⁴⁶V in the f7/2–p3/2–p1/2–f5/2 shell model with a surface delta force, spin 2

⁴⁶V is modelled as three protons and three neutrons outside an inert ⁴⁰Ca core, in the finite basis of the orbits 0f7/2, 1p3/2, 1p1/2 and 0f5/2 at ε = 0, 2.1, 4 and 6.5 MeV. They interact only through the surface delta force −4πA δ(Ω₁₂), with all radial integrals set to 1 and A = 0.4 MeV for pairs of isospin 0 and 0.5 MeV for isospin 1. Bound E, the lowest of the 13,567 levels with spin I = 2.

Bounds are rounded outwards (lower ones down, upper ones up). Gaps come from the printed numbers, and each set of other percentages is rounded to sum to 100%, counting any unlisted rest.

Some diagonal elements of the interaction V, in MeV:
f7/2–f7/2, J = 0…7: −2.00, −0.84, −0.48, −0.39, −0.23, −0.38, −0.12, −0.65
f7/2–p3/2, J = 2…5: −0.55, −0.61, −0.05, −1.07 (T = 0) and −1.03, 0, −0.32, 0 (T = 1)
p3/2–p3/2, J = 0…3: −1.00, −0.48, −0.20, −0.48
Between J = 0 pairs in f7/2, p3/2, p1/2, f5/2, V ≈ [−2.00, −1.41, −1.00, −1.73; −1.41, −1.00, −0.71, −1.22; −1.00, −0.71, −0.50, −0.87; −1.73, −1.22, −0.87, −1.50].

Average over all determinants of protons (f7/2)³, neutrons (f7/2)³. Pair counts times means of the unrounded V, isospin 0 then 1, are 5.0625·(−0.533) + 9.9375·(−0.286) for f7/2–f7/2. With Σε = 0, this centroid, taken without regard to spin, is −5.54.

H is the sum over 15 pairs of V + (ε₁ + ε₂)/5, whose lowest eigenvalues, with their (J, T), are at least −4.109 (0, 1), −2.998 (1, 0), −2.431 (2, 1) and −2.011 (3, 0). So E ≥ 15·(−4.109) ≥ −61.64. By Yang's bound one pair state holds at most 6·36/(2·40) = 27/10 pairs, so filling the multiplets gives E ≥ (81/10)·(−4.109) + (69/10)·(−2.998) ≥ −53.97.

Minimizing ⟨H⟩ over two-body density matrices that obey necessary conditions gives a lower bound. Coupled to good angular momentum, the matrix has 195 entries, with ⟨I²⟩ = 6 (which fixes the spin only on average). D, Q and G require ⟨O†O⟩ ≥ 0 for O = aa, a†a† and a†a, and T1 and T2 require ⟨O†O + OO†⟩ ≥ 0 for a†a†a† and a†a†a, in blocks labelled by the rank and isospin of O. Where a row's optimum clearly violates a block not yet imposed, one is named.
conditions | blocks, largest size | E ≥ | gap | violated eigenvalue | time
D | 14, 8 | −43.09 | 346% | G(1, 0): −0.55 | 70 ms
DQ | 28, 8 | −43.09 | 346% | G(1, 0): −0.55 | 0.1 s
DG | 30, 13 | −20.57 | 79% | T2(5/2, 1/2): −0.066 | 0.2 s
DQG | 44, 13 | −20.57 | 79% | T2(5/2, 1/2): −0.066 | 0.3 s
+T1 | 63, 61 | −20.57 | 79% | T2(5/2, 1/2): −0.066 | 2 s
+T2 | 84, 183 | −17.78 | 45% | – | 30 s
From above, diagonalization (109,290 states, 20 s) gives −13.96. So −17.78 ≤ E ≤ −13.96 MeV, with the lower bound from the +T2 row, whose own certificate isn't printed. Gaps to that upper bound are shares of 8.42 MeV, the trial state's gain below the centroid.

In the trial state, the DQG certificate's squares make up its gap of 6.61 MeV (G 84%, D 16%). Of its 16 G blocks, these matter most. Listed, from unrounded values, are the lowest eigenvalue at the DQ optimum, the MeV lost if the block is dropped, its squares' value in the trial state, and the main transitions in its leading square.
block | eigenvalue | loss | value | transitions
(0, 1) | −0.22 | 2.3 | 0.96 | 38% f5/2→f5/2, 35% f7/2→f7/2, 20% p3/2→p3/2
(3, 0) | −0.55 | 1.5 | 0.98 | 28% f5/2→f5/2, 21% p1/2→f7/2, 15% f5/2→f7/2
(1, 1) | −0.44 | 0.71 | 0.56 | 47% f5/2→f7/2, 13% f7/2→f7/2, 11% p1/2→p3/2
(1, 0) | −0.55 | 0.66 | 0.23 | 43% f5/2→f5/2, 35% f5/2→f7/2, 7% p1/2→p3/2
(3, 1) | −0.09 | 0.45 | 1.14 | 28% p1/2→f7/2, 15% f7/2→f7/2, 14% f5/2→f7/2
(2, 0) | −0.50 | 0.45 | 0.50 | 35% f5/2→f7/2, 24% f5/2→p3/2, 11% f5/2→p1/2
(2, 1) | −0.08 | 0.23 | 0.49 | 25% f5/2→p1/2, 19% p3/2→f7/2, 17% f5/2→p3/2
(5, 0) | −0.43 | 0.20 | 0.46 | 50% f7/2→f7/2, 29% p3/2→f7/2, 16% f7/2→p3/2

The orbits' occupations (uncertified), and the number of pairs in the fullest J = 0 isotriplet:
optimum | f7/2 | p3/2 | p1/2 | f5/2 | pairs
DQ | 3.75 | 1.11 | 0.46 | 0.68 | 9.93
DQG | 3.99 | 1.29 | 0.30 | 0.42 | 2.53
+T1 | 3.99 | 1.29 | 0.30 | 0.42 | 2.53
+T2 | 4.40 | 1.04 | 0.26 | 0.30 | 1.86
diagonalization | 4.37 | 1.18 | 0.23 | 0.22 | 1.24

With ⟨H⟩ ≤ −13.96 added, the last rung proves that the lowest state has, on average, 2.15 to 5.84 nucleons in f7/2, 0.02 to 3.12 in p3/2, 0.00 to 1.48 in p1/2 and 0.00 to 1.41 in f5/2. So f7/2 holds at least 0.16 fewer than the 6 of simple filling.